Raising a lower bound with T1 and T2 operators, a few at a time: 5 electrons in 5 orbitals of the cyclohexadienyl radical with its C5–H11 bond stretched to 2.55 Å

The cyclohexadienyl radical (C₆H₇, SMILES C1=C[CH]C=CC1, with its heavy atoms numbered from the left), with its C5–H11 bond stretched from 1.08 to 2.55 Å. Bond lengths in Å: C4–C5 1.36. We keep 5 electrons in 5 localized ROHF/6-31G orbitals of the doublet, and freeze the other 38. Filled in the mean field: 1 = σ(C5–H11), 2 = π(C4–C5). Half filled: 3 = p(C1) − p(C3) + p(C5). Empty: 4 = π*(C4–C5), 5 = σ*(C5–H11).

Let a_p and b_p remove an up and a down electron from orbital p, and E_pq = a_p†a_q + b_p†b_q. Then H = Σ h_pq E_pq + ½ Σ (pq|rs) (E_pq E_rs − δ_qr E_ps) is defined by these rounded integrals, with h_pq = h_qp and (pq|rs) = (qp|rs) = (rs|pq). Any others are set to zero. That can drop small repulsion integrals. With that and the rounding, this H is only a model of the active space. Energies are in millihartree.
h11 = −1397, h22 = −1593, h33 = −1155, h44 = −1239, h55 = −1369, h15 = −218, h23 = −101, h24 = 20, h34 = 136
(11|11) = 412, (11|22) = 244, (11|33) = 179, (11|44) = 254, (11|55) = 419, (22|22) = 419, (22|33) = 292, (22|44) = 433, (22|55) = 300, (33|33) = 341, (33|44) = 302, (33|55) = 213, (44|44) = 468, (44|55) = 318, (55|55) = 474
(12|12) = 6, (13|13) = 4, (14|14) = 8, (15|15) = 169, (23|23) = 57, (24|24) = 112, (25|25) = 8, (34|34) = 58, (35|35) = 5, (45|45) = 11
(11|15) = −23, (11|23) = 52, (11|24) = −37, (11|34) = −51, (22|15) = 95, (22|23) = 35, (22|24) = 37, (22|34) = −33, (33|15) = 59, (33|23) = −33, (33|24) = −16, (33|34) = 34, (44|15) = 105, (44|23) = 36, (44|24) = 41, (44|34) = −36, (55|15) = 35, (55|23) = 70, (55|24) = −55, (55|34) = −71
(12|13) = 4, (12|14) = −6, (12|25) = 7, (12|35) = 5, (12|45) = −7, (13|14) = −5, (13|25) = 5, (13|35) = 4, (13|45) = −6, (14|25) = −7, (14|35) = −5, (14|45) = 9, (15|23) = 32, (15|24) = −31, (15|34) = −33, (23|24) = −28, (23|34) = −54, (24|34) = 28, (25|35) = 6, (25|45) = −9, (35|45) = −7

E₀ is the lowest energy of this finite-basis H for N↑ = 3 up and N↓ = 2 down electrons. Write u_p = a_p†a_p and d_p = b_p†b_p for the occupations. ⟨H⟩ is linear in the moments, the expectation values of normal-ordered products, which make up the reduced density matrices (RDMs). As H is real, we can take the state to be real, so that a product and its adjoint have the same moment. Minimizing ⟨H⟩ over all values of the moments that meet a chosen set of necessary conditions is a semidefinite program, and gives a lower bound (the variational 2-RDM method, or bootstrap).

The N-representability conditions that we impose are:
- Sum rules: ⟨(N↑ − 3)X⟩ = ⟨(N↓ − 2)X⟩ = 0, where X is 1, a_p†a_q or b_p†b_q.
- The square O†O has ⟨O†O⟩ ≥ 0 for every real combination O of the operators in a chosen basis, so that their moment matrix ⟨A†B⟩ is positive semidefinite. It has a block for each way of changing N↑ and N↓: a†a (with b†b and 1), a†b, b†a, aa, ba, bb, a†a†, a†b†, b†b†, a, b, a† and b†. Complete blocks give the P (pair), Q (hole pair) and G (particle–hole) conditions.

For a cubic operator O, the three-body terms cancel in the anticommutator {O†, O} = O†O + OO†, which we take as its square. So ⟨{O†, O}⟩ ≥ 0 is one more condition on the same moments (Erdahl). Cubic operators in the basis get blocks of their own, with entries ⟨{A†, B}⟩. The blocks are a†aa (with b†ba), b†bb (with a†ba), a†bb and b†aa, which if complete give the T2 condition, and aaa, baa, bba and bbb, which give T1.

This H is small enough to diagonalize, so we do that first. To make a trial state, we take the main kets of the exact lowest state, and optimize and round their amplitudes. This trial state, which we don't normalize, gives an upper bound. In its kets, pq creates the singlet pair a_p†b_q† + a_q†b_p†, pp creates a_p†b_p†, and a lone p creates a_p†.
ψ = 500|11 22 3⟩ − 185|22 55 3⟩ − 75|11 34 2⟩ − 73|11 44 3⟩ − 48|13 22 5⟩ − 34|11 24 3⟩ + 33|11 33 2⟩ + 29|34 55 2⟩ + 27|44 55 3⟩ − 18|11 33 4⟩ − 18|12 33 5⟩ − 17|33 55 2⟩ − 16|11 22 4⟩ + 15|11 44 2⟩ − 14|12 45 3⟩ − 13|22 45 1⟩ + 10|24 55 3⟩ + 8|33 55 4⟩ + 7|12 34 5⟩ + 7|13 44 5⟩ − 6|44 55 2⟩ + 4|15 22 3⟩ + 4|15 22 4⟩ + 4|15 33 2⟩ + 3|13 24 5⟩ − 2|11 55 3⟩
Its energy is U ≈ −4558.220, and its correlation energy, counted from its first ket, is 99. The orbitals hold 1.74, 1.91, 1.01, 0.08 and 0.26 electrons. By the gap we mean U minus the lower bound, and by a gain or loss a rise or fall of the lower bound. We also use E₀ to judge our progress and decide when to stop.

We start with every linear and quadratic operator in the basis. The bound is then −4562.13.

At each step we look for single operators or small groups that would rule out the current minimizer, and shortlist them, mainly by cheap estimates that use ψ. We try each candidate by solving again, and keep the one that raises the bound most per operator. Those that we show or work through are picked afterwards: the winner, and a sample that favours large gains and violations. Choices are made before rounding, and ties or very near ties are broken arbitrarily. Gains, losses and computed bounds follow from the rounded gaps, so a very small gain or loss shows as zero. Moments, matrix entries, weights and other diagnostics are each rounded from unrounded values, so they can disagree in the last digits, or show as zero when small. Numbers are computed in floating point unless they are called proved. Proved bounds are rounded outwards, and the windows between them come from the printed numbers, as do percentages. By the minimizer we mean the optimal moments, taken near their analytic centre if they aren't unique.

The dual solution is a certificate: it writes ⟨H⟩ as the bound plus nonnegative terms, such as weighted squares. A term's slack is its value in ψ, so the slacks add up to the gap and show where the bound, or ψ, falls short. In a tight certificate, an operator's square can therefore have a large weight only if the operator nearly annihilates ψ. A certificate's split into squares isn't unique, so squares that we quote in different places can come from different splits.

Step 1. The gap is 3.91. We try 29 candidates, and show 4.
Slack in each block or other part of the certificate, leaving out any that rounds to zero: a†a 2.50, a†b 0.28, b†a 0.19, ba 0.55, bb 0.09, a†a† 0.07, a†b† 0.23.
The off-diagonal moments that lower the minimizer's energy most, relative to ψ, are ⟨b1†b5⟩ = −0.023 (−0.030 in ψ; coefficient −436 in ⟨H⟩, counting every term with this moment), ⟨a2†b2†b4a4⟩ = −0.150 (−0.136 in ψ; coefficient 224 in ⟨H⟩), ⟨d2a1†a5⟩ = 0.070 (0.082 in ψ; coefficient 190 in ⟨H⟩) and ⟨a1†b2†b3a5⟩ = −0.064 (−0.038 in ψ; coefficient 64 in ⟨H⟩).
Gains from some candidates: a1†b5b3, a3†b4b3, a4†b3b2, a4†b4b2 and a5†b3b1 → 0.28; b1†a5a4, b3†a4a2, b3†a4a3 and b4†a4a3 → 0.18; b2a3a1, b3a3a1 and b5a3a2 → 0.14; b1a4a2, b1a4a3 and b2a5a4 → 0.05.
A larger group can help where its members can't. So when progress is slow, we may also add many of a block's operators at once, and repeatedly drop those that the certificate needs least. Of the groups along the way that are small enough for one step (never over 14) and keep over 15% of the gain that the pruning starts with, we take the one that gains most per operator. Blocks that are hardly violated or lack fewer than four operators are left out. A dash means that the operators added gain too little to be worth pruning, or that pruning left no such group. In blocks a†aa and b†bb the pruning starts from only 64 of the missing operators.
block | lowest eigenvalue if complete | missing operators | gain from all | group left by pruning | its gain | per operator
a†aa | −0.020 | 175 | 3.61 | – | – | –
b†bb | −0.016 | 175 | 3.63 | u2b3, u2b4, a2†b2a3, a4†b2a3, a4†b3a3, a4†b4a3, a5†b2a1, a5†b3a1, a5†b1a2, d1b2, d2b3, d2b4, d5b2 | 0.25 | 0.019
a†bb | −0.013 | 50 | 1.10 | a1†b5b3, a2†b3b2, a3†b4b3, a4†b4b2, a5†b3b1 | 0.26 | 0.052
b†aa | −0.011 | 50 | 1.08 | b1†a5a2, b1†a5a3, b2†a4a2, b3†a3a2, b3†a4a2, b4†a4a2, b4†a4a3, b5†a3a1, b5†a4a1, b5†a5a3 | 0.47 | 0.047
baa | −0.012 | 50 | 2.75 | b4a2a1, b3a3a1, b4a3a1, b2a4a1, b3a4a1, b4a4a1, b2a3a2, b4a3a2, b3a4a2, b4a5a2, b2a4a3, b3a4a3, b3a5a3, b2a5a4 | 0.71 | 0.051
bba | −0.014 | 50 | 2.59 | b4b2a1, b4b1a2, b5b4a2, b3b1a3, b4b1a3, b5b3a3, b2b1a4, b3b1a4, b4b1a4, b5b2a4, b5b4a4, b5b1a5, b4b3a5 | 0.75 | 0.058
We keep b4b2a1, b4b1a2, b5b4a2, b3b1a3, b4b1a3, b5b3a3, b2b1a4, b3b1a4, b4b1a4, b5b2a4, b5b4a4, b5b1a5 and b4b3a5.

If a square averages to −v at the minimizer, forcing it up to zero should raise the bound by about kv²/2, where k is its stiffness. A new operator often gains more than that, since it allows other squares too. One extra solve gives the stiffness of every square: 1/k = gᵀ(∇²Φ)⁻¹g, where g is the gradient of that average with respect to the independent moments, and Φ = −μ Σ log det is the interior-point solver's barrier, summed over the blocks and scalar inequalities, at the central path's point with μ = gap/200.

Step 2. The gap is 3.16. We try 20 candidates, and show 10.
Terms with most slack, taking at most one from each block: the square of a1†a5 + 0.99 b1†b5 − 0.48 a3†a4 − 0.47 a2†a4 + … with weight 112 has 0.6; the square of b4a5 + 0.83 b5a4 − 0.4 b3a5 − 0.22 b3a1 + … with weight 24 has 0.24.
The minimizer has ⟨a3†b1†b2a5⟩ = −0.020 (−0.007 in ψ; coefficient 10 in ⟨H⟩) and ⟨d3⟩ = 0.045 (0.037 in ψ). For A = b3b1a3, B = b2b1a4 and C = b3b2a5,
⟨{A†, A}⟩ = 1 − ⟨u3⟩ − ⟨d1⟩ − ⟨d3⟩ + ⟨u3d1⟩ + ⟨u3d3⟩ + ⟨d1d3⟩ = 0.010
⟨{A†, B}⟩ = ⟨a3†b3†b2a4⟩ = 0, ⟨{B†, B}⟩ = 1 − ⟨u4⟩ − ⟨d1⟩ − ⟨d2⟩ + ⟨u4d1⟩ + ⟨u4d2⟩ + ⟨d1d2⟩ = 0.006
⟨{A†, C}⟩ = ⟨a3†b1†b2a5⟩ = −0.0205, ⟨{B†, C}⟩ = −⟨a4†b1†b3a5⟩ = −0.010, ⟨{C†, C}⟩ = 1 − ⟨u5⟩ − ⟨d2⟩ − ⟨d3⟩ + ⟨u5d2⟩ + ⟨u5d3⟩ + ⟨d2d3⟩ = 0.034
So O = A + 0.7B + 0.7C has ⟨{O†, O}⟩ = −0.0089, against 0.016 in ψ.
Adding b3b2a5 would give the enlarged matrix the lowest eigenvalue −0.0070, whose eigenvector's square has stiffness 2300, which suggests a gain of 0.06. It gains 0.13.
Other candidates:
add | lowest eigenvector of the enlarged matrix | eigenvalue −v | eigenvector's square in ψ | k | kv²/2 | gain
b2a3a2, b3a4a2 | b3a4a2 − 0.2 b2a3a2 | −0.0016 | 0.0013 | 14000 | 0.02 | 0.03
b1a4a2, b1a4a3, b2a5a4 | 0.8 b2a5a4 − 0.5 b1a4a3 − 0.4 b1a4a2 | −0.0065 | 0.0057 | 2300 | 0.05 | 0.06
b3b2a1 | 0.5 b4b1a2 + 0.5 b2b1a4 − 0.5 b5b3a3 + 0.4 b3b2a1 + … | −0.0012 | 0.0014 | 9600 | 0.01 | 0.02
b5b2a2 | 0.7 b4b1a2 + 0.6 b5b4a2 + 0.5 b2b1a4 − 0.1 b5b2a2 + … | −0.0017 | 0.0016 | 27000 | 0.04 | 0.06
b5b3a2 | 0.8 b5b4a2 − 0.4 b4b2a1 − 0.3 b4b1a2 − 0.2 b5b3a2 + … | −0.00057 | 0.00093 | 49000 | 0.01 | 0.03
b2b1a3 | 0.5 b3b1a3 + 0.5 b4b1a2 + 0.5 b2b1a4 + 0.07 b2b1a3 + … | −0.0022 | 0.0011 | 48000 | 0.12 | 0.16
b5b2a3 | 0.6 b5b1a5 + 0.5 b5b4a2 − 0.4 b4b2a1 + 0.09 b5b2a3 + … | −0.00038 | 0.00076 | 78000 | 0.01 | 0.02
b5b3a4 | 0.7 b3b1a3 − 0.6 b5b3a3 − 0.4 b5b2a4 + 0.09 b5b3a4 + … | −0.0020 | 0.0014 | 22000 | 0.04 | 0.08
b4b2a5 | 0.6 b4b2a5 + 0.4 b4b1a2 + 0.4 b4b1a3 + 0.3 b3b1a3 + … | −0.0058 | 0.0079 | 4300 | 0.07 | 0.17
We keep b4b2a5, which takes three electrons from π(C4–C5), π*(C4–C5) and σ*(C5–H11).

Step 3. The gap is 2.986. We try 18 candidates, and show 7.
The minimizer has ⟨u1d1⟩ = 0.852 (0.857 in ψ). For A = b5b1a1, B = b3b1a3 and C = b2b1a4,
⟨{A†, A}⟩ = 1 − ⟨u1⟩ − ⟨d1⟩ − ⟨d5⟩ + ⟨u1d1⟩ + ⟨u1d5⟩ + ⟨d1d5⟩ = −0.0004
⟨{A†, B}⟩ = ⟨a1†b5†b3a3⟩ = −0.0022, ⟨{B†, B}⟩ = 1 − ⟨u3⟩ − ⟨d1⟩ − ⟨d3⟩ + ⟨u3d1⟩ + ⟨u3d3⟩ + ⟨d1d3⟩ = 0.011
⟨{A†, C}⟩ = ⟨a1†b5†b2a4⟩ = 0.0017, ⟨{B†, C}⟩ = ⟨a3†b3†b2a4⟩ = 0.000, ⟨{C†, C}⟩ = 1 − ⟨u4⟩ − ⟨d1⟩ − ⟨d2⟩ + ⟨u4d1⟩ + ⟨u4d2⟩ + ⟨d1d2⟩ = 0.006
So O = A + 0.2B − 0.2C has ⟨{O†, O}⟩ = −0.0013, against 0.00051 in ψ.
Adding b5b1a1 would give eigenvalue −0.0021 and stiffness 32000, so we expect 0.071. It gains 0.096.
Other candidates:
add | eigenvector | −v | in ψ | k | kv²/2 | gain
b3b2a1 | 0.5 b2b1a4 − 0.5 b5b2a4 − 0.4 b3b1a3 + 0.2 b3b2a1 + … | −0.00057 | 0.0019 | 29000 | 0.005 | 0.018
b3b2a1, b5b2a2, b5b2a3 | 0.6 b3b2a1 − 0.4 b5b2a4 − 0.3 b4b2a5 − 0.3 b4b2a1 + … | −0.0051 | 0.0033 | 4400 | 0.057 | 0.181
b4b3a1 | 0.9 b5b4a2 + 0.2 b5b3a3 − 0.2 b4b3a1 + 0.2 b4b2a5 + … | −0.0020 | 0.0037 | 11000 | 0.022 | 0.035
b3b1a2 | 0.6 b3b1a2 − 0.5 b4b1a3 − 0.5 b3b1a3 + 0.4 b4b1a2 + … | −0.0043 | 0.0011 | 6500 | 0.060 | 0.106
b2b1a3 | 0.5 b3b1a3 + 0.4 b2b1a4 + 0.4 b4b1a2 + 0.08 b2b1a3 + … | −0.0030 | 0.0020 | 33000 | 0.15 | 0.210
b3b2a5 | 0.8 b2b1a4 + 0.5 b3b2a5 − 0.2 b4b2a5 + 0.2 b3b1a3 + … | −0.0057 | 0.0042 | 2500 | 0.041 | 0.082
We keep b2b1a3. To see why b3b1a3 and b2b1a3 go together, note that b3b1a3|11 33 2⟩ = −b2b1a3|11 22 3⟩. These kets have amplitudes 33 and 500 in ψ, so they cancel in b3b1a3 + 0.066 b2b1a3. Its square averages to 0.0035 in ψ, against 0.0077 for b3b1a3 alone.

Step 4. The gap is 2.776. We try 17 candidates, and show 7.
Off the diagonal, the energy is lowered most by ⟨a2†b2†b4a4⟩ = −0.144 (−0.136 in ψ; coefficient 224 in ⟨H⟩), ⟨b1†b5⟩ = −0.0279 (−0.0302 in ψ; coefficient −436 in ⟨H⟩), ⟨d2a1†a5⟩ = 0.077 (0.082 in ψ; coefficient 190 in ⟨H⟩) and ⟨a3†b1†b5a4⟩ = 0.042 (0.030 in ψ; coefficient −66 in ⟨H⟩).
Gains from some candidates: b2a3a2 and b3a4a2 → 0.028; b5b1a1 → 0.101; b4b3a1 → 0.032; b3b1a2 → 0.067; b5b2a2 → 0.112; b5b2a3 → 0.009; b3b2a5 → 0.078.
We again add many operators at once and prune them. In blocks a†aa and b†bb the pruning starts from only 64 of the missing operators.
block | lowest eigenvalue if complete | missing operators | gain from all | group left by pruning | its gain | per operator
a†aa | −0.013 | 175 | 2.478 | u1a5, a2†a3a1, a3†a4a1, b1†b5a1, d1a5, b1†b5a5, b2†b3a1, d2a5, d3a5, d4a5, b5†b1a1, d5a1 | 0.068 | 0.0057
b†bb | −0.013 | 175 | 2.499 | – | – | –
a†bb | −0.0073 | 50 | 0.505 | a1†b5b4, a2†b4b3, a3†b4b3, a4†b3b2, a4†b4b2 | 0.140 | 0.028
b†aa | −0.010 | 50 | 0.656 | b1†a4a1, b1†a5a2, b1†a5a3, b2†a4a2, b3†a3a2, b4†a3a2, b5†a3a1 | 0.333 | 0.048
baa | −0.011 | 50 | 1.672 | b1a3a1, b5a3a1, b5a4a1, b2a3a2, b4a3a2, b2a4a2, b3a4a2, b4a4a2, b5a5a2, b2a4a3, b3a4a3, b5a5a3, b1a5a4, b5a5a4 | 0.593 | 0.042
bba | −0.0072 | 35 | 1.452 | b5b1a1, b3b2a1, b5b2a2, b4b3a2, b4b2a3, b5b2a3, b3b2a4 | 0.395 | 0.056
We keep b5b2a2, which takes three electrons from π(C4–C5) and σ*(C5–H11).

Step 5. The gap is 2.664. We try 15 candidates, and show 8.
The minimizer has ⟨u1d1⟩ = 0.853 (0.857 in ψ). For A = b5b1a1 and B = b3b1a3,
⟨{A†, A}⟩ = 1 − ⟨u1⟩ − ⟨d1⟩ − ⟨d5⟩ + ⟨u1d1⟩ + ⟨u1d5⟩ + ⟨d1d5⟩ = −0.0006
⟨{A†, B}⟩ = ⟨a1†b5†b3a3⟩ = −0.0021, ⟨{B†, B}⟩ = 1 − ⟨u3⟩ − ⟨d1⟩ − ⟨d3⟩ + ⟨u3d1⟩ + ⟨u3d3⟩ + ⟨d1d3⟩ = 0.009
So O = A + 0.2B has ⟨{O†, O}⟩ = −0.0011, against 0.00032 in ψ.
Adding b5b1a1 would give eigenvalue −0.0021 and stiffness 35000, so we expect 0.077. It gains 0.109.
Other candidates:
add | eigenvector | −v | in ψ | k | kv²/2 | gain
b3b2a1, b3b1a2, b5b2a3 | 0.6 b3b2a1 − 0.4 b5b2a4 − 0.3 b4b2a5 + 0.3 b3b1a2 + … | −0.0048 | 0.0033 | 4600 | 0.053 | 0.150
b3b2a1, b5b2a3 | 0.7 b3b2a1 − 0.4 b5b2a4 − 0.3 b4b2a5 − 0.3 b4b2a1 + … | −0.0044 | 0.0032 | 3900 | 0.038 | 0.094
b3b1a2 | 0.5 b4b1a3 − 0.5 b3b1a2 + 0.5 b3b1a3 − 0.3 b4b1a2 + … | −0.0030 | 0.00063 | 7700 | 0.035 | 0.060
b5b3a2 | 0.8 b5b4a2 + 0.3 b4b1a2 + 0.3 b2b1a4 − 0.2 b5b3a2 + … | −0.00050 | 0.00088 | 56000 | 0.007 | 0.018
b5b2a3 | 0.6 b4b1a2 + 0.5 b2b1a4 − 0.3 b5b1a5 − 0.09 b5b2a3 + … | −0.00039 | 0.00080 | 110000 | 0.008 | 0.021
b5b3a4 | 0.5 b5b4a2 − 0.5 b5b3a3 + 0.5 b3b1a3 + 0.06 b5b3a4 + … | −0.00074 | 0.00052 | 43000 | 0.012 | 0.030
b3b2a5 | 0.6 b2b1a4 + 0.5 b3b2a5 − 0.4 b5b2a4 − 0.3 b4b2a5 + … | −0.0040 | 0.0039 | 4600 | 0.037 | 0.070
We keep b5b1a1, which takes three electrons from σ(C5–H11) and σ*(C5–H11). The new certificate has b5b1a1 in the square of b5b1a1 − 0.17 b5b1a5 − 0.14 b5b2a4 − 0.14 b2b1a4 + …, with weight 89, and its cross terms with b5b1a1 supply −30 of the coefficient −46 of ⟨d1a1†a5⟩ in ⟨H⟩.

Step 6. The gap is 2.555. We try 15 candidates, and show 7.
(a) The minimizer has ⟨d3⟩ = 0.046 (0.037 in ψ). For A = b3a4a2 and B = b2a3a2,
⟨{A†, A}⟩ = 1 − ⟨u2⟩ − ⟨u4⟩ − ⟨d3⟩ + ⟨u2u4⟩ + ⟨u2d3⟩ + ⟨u4d3⟩ = 0.0203
⟨{A†, B}⟩ = ⟨a3†b2†b3a4⟩ = 0.1429, ⟨{B†, B}⟩ = 1 − ⟨u2⟩ − ⟨u3⟩ − ⟨d2⟩ + ⟨u2u3⟩ + ⟨u2d2⟩ + ⟨u3d2⟩ = 0.92
So O = A − 0.15B has ⟨{O†, O}⟩ = −0.0019, against 0.0013 in ψ.
Adding b2a3a2 and b3a4a2 would give eigenvalue −0.0018 and stiffness 17000, so we expect 0.028. They gain 0.040, though neither helps alone.
(b) The minimizer has ⟨a4†b1†b3a5⟩ = 0.012 (0.004 in ψ; coefficient −12 in ⟨H⟩) and ⟨u4d1⟩ = 0.038 (0.043 in ψ). For A = b2b1a4, B = b3b2a5, C = b4b1a2 and D = b3b1a4,
⟨{A†, A}⟩ = 1 − ⟨u4⟩ − ⟨d1⟩ − ⟨d2⟩ + ⟨u4d1⟩ + ⟨u4d2⟩ + ⟨d1d2⟩ = 0.0072
⟨{A†, B}⟩ = −⟨a4†b1†b3a5⟩ = −0.0120, ⟨{B†, B}⟩ = 1 − ⟨u5⟩ − ⟨d2⟩ − ⟨d3⟩ + ⟨u5d2⟩ + ⟨u5d3⟩ + ⟨d2d3⟩ = 0.0369
⟨{A†, C}⟩ = ⟨a2†b4†b2a4⟩ = −0.0046, ⟨{B†, C}⟩ = 0, ⟨{C†, C}⟩ = 1 − ⟨u2⟩ − ⟨d1⟩ − ⟨d4⟩ + ⟨u2d1⟩ + ⟨u2d4⟩ + ⟨d1d4⟩ = 0.0102
⟨{A†, D}⟩ = −⟨b2†b3⟩ + ⟨u4b2†b3⟩ + ⟨d1b2†b3⟩ = 0.0052, ⟨{B†, D}⟩ = ⟨a4†b1†b2a5⟩ = 0.0332, ⟨{C†, D}⟩ = ⟨a2†b4†b3a4⟩ = 0.0028, ⟨{D†, D}⟩ = 1 − ⟨u4⟩ − ⟨d1⟩ − ⟨d3⟩ + ⟨u4d1⟩ + ⟨u4d3⟩ + ⟨d1d3⟩ = 0.124
So O = A + 0.5B + 0.4C − 0.2D has ⟨{O†, O}⟩ = −0.0018, against 0.0064 in ψ.
Adding b3b2a5 would give eigenvalue −0.0042 and stiffness 4300, so we expect 0.038. It gains 0.084.
Gains from other candidates: a4†b5a1 → 0.001; b3b2a1 and b5b2a3 → 0.136; b3b1a2 → 0.071; b5b3a2 → 0.025; b5b2a3 → 0.032.
We keep b3b2a5.

Step 7. The gap is 2.471. We try 13 candidates.
As a check, we then solve for each operator not yet in block bba, with these gains: b2b1a1 → 0.000; b3b1a1 → 0.000; b4b1a1 → 0.000; b3b2a1 → 0.025; b5b2a1 → 0.000; b4b3a1 → 0.046; b5b3a1 → 0.000; b5b4a1 → 0.000; b2b1a2 → 0.070; b3b1a2 → 0.116; b5b1a2 → 0.000; b3b2a2 → 0.000; b4b2a2 → 0.000; b4b3a2 → 0.000; b5b3a2 → 0.014; b5b1a3 → 0.000; b3b2a3 → 0.000; b4b2a3 → 0.000; b5b2a3 → 0.051; b4b3a3 → 0.000; b5b4a3 → 0.045; b5b1a4 → 0.000; b3b2a4 → 0.000; b4b2a4 → 0.000; b4b3a4 → 0.000; b5b3a4 → 0.077; b2b1a5 → 0.000; b3b1a5 → 0.000; b4b1a5 → 0.000; b5b2a5 → 0.000; b5b3a5 → 0.000; b5b4a5 → 0.000.
The best of these is also the best of our candidates. We keep b3b1a2. The new certificate has b3b1a2 in the square of b3b1a3 + 0.82 b5b2a4 + 0.53 b4b1a3 − 0.36 b3b1a2 + …, with weight 67.

Step 8. The gap is 2.355. We try 13 candidates, and show 9.
Slack by part: a†a 0.90, a†b 0.16, b†a 0.20, ba 0.27, bb 0.10, a†a† 0.05, a†b† 0.10, bba 0.58.
Terms with most slack: the square of b1†b5 + 0.93 a1†a5 + 0.39 a5†a1 + 0.37 b5†b1 + … with weight 135 has 0.5; the square of b3b1a3 + 0.9 b5b2a4 + 0.52 b4b1a3 − 0.43 b5b3a3 + … with weight 66 has 0.30; the square of b2†a4 + 0.15 b3†a3 − 0.13 b4†a2 + 0.11 b4†a4 + … with weight 110 has 0.20.
The minimizer has ⟨d3⟩ = 0.048 (0.037 in ψ). For A = b3a4a2 and B = b2a3a2,
⟨{A†, A}⟩ = 1 − ⟨u2⟩ − ⟨u4⟩ − ⟨d3⟩ + ⟨u2u4⟩ + ⟨u2d3⟩ + ⟨u4d3⟩ = 0.0213
⟨{A†, B}⟩ = ⟨a3†b2†b3a4⟩ = 0.1453, ⟨{B†, B}⟩ = 1 − ⟨u2⟩ − ⟨u3⟩ − ⟨d2⟩ + ⟨u2u3⟩ + ⟨u2d2⟩ + ⟨u3d2⟩ = 0.919
So O = A − 0.16B has ⟨{O†, O}⟩ = −0.0017, against 0.0014 in ψ.
Adding b2a3a2 and b3a4a2 would give eigenvalue −0.0017 and stiffness 17000, so we expect 0.025. They gain 0.031, though neither helps alone.
Other candidates:
add | eigenvector | −v | in ψ | k | kv²/2 | gain
b2b1a1, b2b1a5 | b2b1a5 − 0.1 b2b1a1 | −0.0032 | 0.00021 | 2600 | 0.013 | 0.013
b3b2a1 | 0.5 b2b1a4 + 0.4 b5b1a1 − 0.4 b5b1a5 + 0.3 b3b2a1 + … | −0.00073 | 0.0017 | 37000 | 0.010 | 0.033
b3b2a1, b5b2a3 | 0.5 b3b2a1 − 0.4 b5b2a4 − 0.4 b4b2a5 − 0.3 b4b2a1 + … | −0.0048 | 0.0030 | 8100 | 0.093 | 0.150
b3b2a1, b5b2a3, b5b3a4 | 0.5 b5b2a4 − 0.5 b3b2a1 + 0.3 b4b2a5 − 0.3 b3b1a3 + … | −0.0056 | 0.0022 | 8100 | 0.13 | 0.237
b2b1a2 | 0.6 b2b1a4 − 0.5 b4b1a2 + 0.3 b3b1a2 + 0.1 b2b1a2 + … | −0.0022 | 0.00086 | 27000 | 0.065 | 0.089
b5b2a3 | 0.4 b5b2a4 + 0.4 b4b1a3 + 0.3 b4b1a2 − 0.2 b5b2a3 + … | −0.0021 | 0.0027 | 15000 | 0.033 | 0.076
b5b4a3 | 0.6 b4b1a2 + 0.4 b5b4a2 + 0.3 b4b2a1 − 0.2 b5b4a3 + … | −0.0013 | 0.0022 | 36000 | 0.030 | 0.063
b5b3a4 | 0.5 b5b3a3 + 0.4 b5b2a4 − 0.4 b3b1a3 − 0.08 b5b3a4 + … | −0.0022 | 0.0017 | 15000 | 0.036 | 0.066
We keep b2b1a2, which takes three electrons from σ(C5–H11) and π(C4–C5).

Step 9. The gap is 2.266. We try 14 candidates, and show 9.
The minimizer has ⟨d5⟩ = 0.1218 (0.1205 in ψ) and ⟨b2†b4⟩ = 0.085 (0.090 in ψ; coefficient 40 in ⟨H⟩). For A = b5b4a2, B = b5b2a2, C = b4b3a1 and D = b5b4a4,
⟨{A†, A}⟩ = 1 − ⟨u2⟩ − ⟨d4⟩ − ⟨d5⟩ + ⟨u2d4⟩ + ⟨u2d5⟩ + ⟨d4d5⟩ = 0.00633
⟨{A†, B}⟩ = −⟨b2†b4⟩ + ⟨u2b2†b4⟩ + ⟨d5b2†b4⟩ = 0.0049, ⟨{B†, B}⟩ = 1 − ⟨u2⟩ − ⟨d2⟩ − ⟨d5⟩ + ⟨u2d2⟩ + ⟨u2d5⟩ + ⟨d2d5⟩ = 0.127
⟨{A†, C}⟩ = −⟨a1†b3†b5a2⟩ = 0.0156, ⟨{B†, C}⟩ = 0, ⟨{C†, C}⟩ = 1 − ⟨u1⟩ − ⟨d3⟩ − ⟨d4⟩ + ⟨u1d3⟩ + ⟨u1d4⟩ + ⟨d3d4⟩ = 0.113
⟨{A†, D}⟩ = −⟨a2†a4⟩ + ⟨d4a2†a4⟩ + ⟨d5a2†a4⟩ = 0.0534, ⟨{B†, D}⟩ = ⟨a2†b2†b4a4⟩ = −0.140, ⟨{C†, D}⟩ = −⟨a1†b3†b5a4⟩ = 0.000, ⟨{D†, D}⟩ = 1 − ⟨u4⟩ − ⟨d4⟩ − ⟨d5⟩ + ⟨u4d4⟩ + ⟨u4d5⟩ + ⟨d4d5⟩ = 0.832
So O = A − 0.13B − 0.1C − 0.09D has ⟨{O†, O}⟩ = −0.00094, against 0.0011 in ψ.
Adding b4b3a1 would give eigenvalue −0.0015 and stiffness 24000, so we expect 0.027. It gains 0.052.
Other candidates:
add | eigenvector | −v | in ψ | k | kv²/2 | gain
b3a4a2, b2a4a3 | 0.9 b2a4a3 − 0.4 b3a4a2 | −0.0020 | 0.00069 | 11000 | 0.022 | 0.028
b2b1a1, b2b1a5 | b2b1a5 − 0.1 b2b1a1 | −0.0042 | 0.00022 | 2600 | 0.023 | 0.021
b3b2a1 | 0.5 b5b1a1 − 0.4 b5b2a4 + 0.4 b2b1a4 + 0.2 b3b2a1 + … | −0.00056 | 0.0019 | 45000 | 0.007 | 0.027
b3b2a1, b5b2a3 | 0.5 b5b2a4 − 0.5 b3b2a1 + 0.4 b4b2a5 + 0.3 b4b2a1 + … | −0.0043 | 0.0035 | 8000 | 0.074 | 0.133
b3b2a1, b5b2a3, b5b3a4 | 0.6 b5b2a4 − 0.4 b3b2a1 + 0.4 b4b2a5 + 0.2 b5b3a3 + … | −0.0051 | 0.0027 | 9000 | 0.12 | 0.230
b3b2a1, b5b3a4 | 0.6 b5b2a4 + 0.5 b5b3a3 + 0.4 b4b2a5 − 0.3 b3b2a1 + … | −0.0029 | 0.0028 | 12000 | 0.050 | 0.133
b5b4a3 | 0.7 b4b1a2 + 0.5 b5b4a2 + 0.3 b4b2a1 − 0.2 b5b4a3 + … | −0.0017 | 0.0017 | 34000 | 0.049 | 0.081
b5b3a4 | 0.6 b5b2a4 + 0.4 b5b3a3 − 0.3 b3b1a3 − 0.08 b5b3a4 + … | −0.0018 | 0.0021 | 21000 | 0.034 | 0.069
We keep b5b4a3.

Step 10. The gap is 2.185. We try 14 candidates, and show 8.
add | eigenvector | −v | in ψ | k | kv²/2 | gain
b3a4a2, b2a4a3 | 0.9 b2a4a3 − 0.4 b3a4a2 | −0.0018 | 0.00066 | 11000 | 0.018 | 0.023
b2b1a1, b2b1a5 | b2b1a5 − 0.1 b2b1a1 | −0.0049 | 0.00023 | 2900 | 0.035 | 0.034
b3b2a1, b5b2a3 | 0.5 b5b2a4 − 0.5 b3b2a1 + 0.3 b4b2a5 + 0.3 b4b2a1 + … | −0.0042 | 0.0031 | 6300 | 0.056 | 0.123
b3b2a1, b5b2a3, b5b3a4 | 0.6 b5b2a4 − 0.5 b3b2a1 + 0.3 b4b2a5 + 0.2 b2b1a4 + … | −0.0049 | 0.0024 | 7200 | 0.086 | 0.203
b3b2a1, b5b3a4 | 0.7 b5b2a4 + 0.4 b5b3a3 + 0.4 b4b2a5 − 0.3 b3b2a1 + … | −0.0023 | 0.0024 | 14000 | 0.037 | 0.108
b5b3a2 | 0.5 b4b1a2 + 0.4 b4b1a3 − 0.4 b3b1a2 + 0.3 b5b3a2 + … | −0.00050 | 0.0013 | 35000 | 0.004 | 0.016
b5b2a3 | 0.5 b5b2a4 + 0.5 b2b1a4 + 0.3 b4b2a5 − 0.2 b5b2a3 + … | −0.0015 | 0.0027 | 24000 | 0.027 | 0.064
b5b3a4 | 0.7 b5b2a4 + 0.3 b4b2a5 + 0.3 b5b3a3 − 0.07 b5b3a4 + … | −0.0015 | 0.0020 | 27000 | 0.030 | 0.062
We keep b3b2a1, b5b2a3 and b5b3a4.

With 24 operators added, the bound is −4560.202 and the gap is 1.982. We stop here to keep the program small.

To judge what completing one block would gain, we can add up kv²/2 over the negative eigenvectors that it would have at the last minimizer:
block | lowest eigenvalue | Σ kv²/2 | gain
a†aa | −0.0074 | 2.5 | 1.687
b†bb | −0.0084 | 2.4 | 1.708
a†bb | −0.0046 | 0.24 | 0.358
b†aa | −0.0052 | 0.25 | 0.271
aaa | 0 | 0 | 0.000
baa | −0.0055 | 0.58 | 0.959
bba | −0.0062 | 0.24 | 0.658
bbb | 0 | 0 | 0.000
Completing every cubic block would leave a gap of 0.228.

To see which of the first 9 choices still matter, we take each out of the final basis in turn:
operators | gain when added | loss if removed now
b4b2a1, b4b1a2, b5b4a2, b3b1a3, b4b1a3, b5b3a3, b2b1a4, b3b1a4, b4b1a4, b5b2a4, b5b4a4, b5b1a5, b4b3a5 | 0.75 | 1.93
b4b2a5 | 0.17 | 0.246
b2b1a3 | 0.210 | 0.123
b5b2a2 | 0.112 | 0.190
b5b1a1 | 0.109 | 0.131
b3b2a5 | 0.084 | 0.134
b3b1a2 | 0.116 | 0.096
b2b1a2 | 0.089 | 0.096
b5b4a3 | 0.081 | 0.054

Call an orbital full if it holds over 1.5 electrons in ψ, empty if under 0.5, and otherwise half-full. This is what the bound loses when a whole class of operators is taken out of the basis, leaving aside the constant and any linear operators:
takes electrons from | puts them into | operators | loss
empty, full, full | – | 5 | 1.23
full, full, half-full | – | 3 | 0.355
full, full, full | – | 1 | 0.096
empty, empty, full | – | 5 | 1.02
full, half-full, half-full | – | 1 | 0.299
empty, full, half-full | – | 4 | 0.958
empty, half-full, half-full | – | 1 | 0.102
empty, empty, half-full | – | 3 | 0.502
empty, empty, empty | – | 1 | 0.111

The sum-of-squares certificate for the conditions that we chose, rounded to rational numbers and verified in exact arithmetic, proves E₀ ≥ −4560.203. These are some of its main squares:
weight | operator | slack
152 | u1 + 0.91 u5 + 0.89 d5 − 2.32 + … | 0.14
117 | a1†a5 + 0.78 b1†b5 + 0.39 b5†b1 − 0.34 b2†b4 + … | 0.41
115 | b2b1a4 + 0.49 b4b1a2 − 0.42 b5b4a2 − 0.39 b3b1a3 + … | 0.07
79 | b5b2a4 − 0.48 b3b1a3 + 0.36 b4b2a5 − 0.19 b3b2a1 + … | 0.15
66 | b4b1a2 + 0.4 b4b2a1 + 0.35 b3b1a3 + 0.28 b4b1a3 + … | 0.12
61 | b5b4a2 − 0.38 b5b3a3 + 0.12 b3b1a2 − 0.12 b5b4a3 + … | 0.03
Note that a1†a5|22 55 3⟩ = b5†b1|11 22 3⟩. These kets have amplitudes −185 and 500 in ψ, so they cancel in a1†a5 + 0.37 b5†b1. Its square averages to 0.014 in ψ, against 0.13 for a1†a5 alone.
Since b4b1a2 takes an electron from the nearly empty π*(C4–C5), and its adjoint puts an electron into the nearly full π(C4–C5), both nearly annihilate ψ, and its square averages to only 0.0095 there.
Since b5b4a2 takes an electron from the nearly empty π*(C4–C5), and its adjoint puts an electron into the nearly full π(C4–C5), both nearly annihilate ψ, and its square averages to only 0.0072 there.

With the trial state, we have proved −4560.203 ≤ E₀ ≤ −4558.220, a window of 1.983, or 2.0% of ψ's correlation energy. Our earlier diagonalization gave E₀ ≈ −4558.304, so the lower bound is off by 1.899 and the upper by 0.084.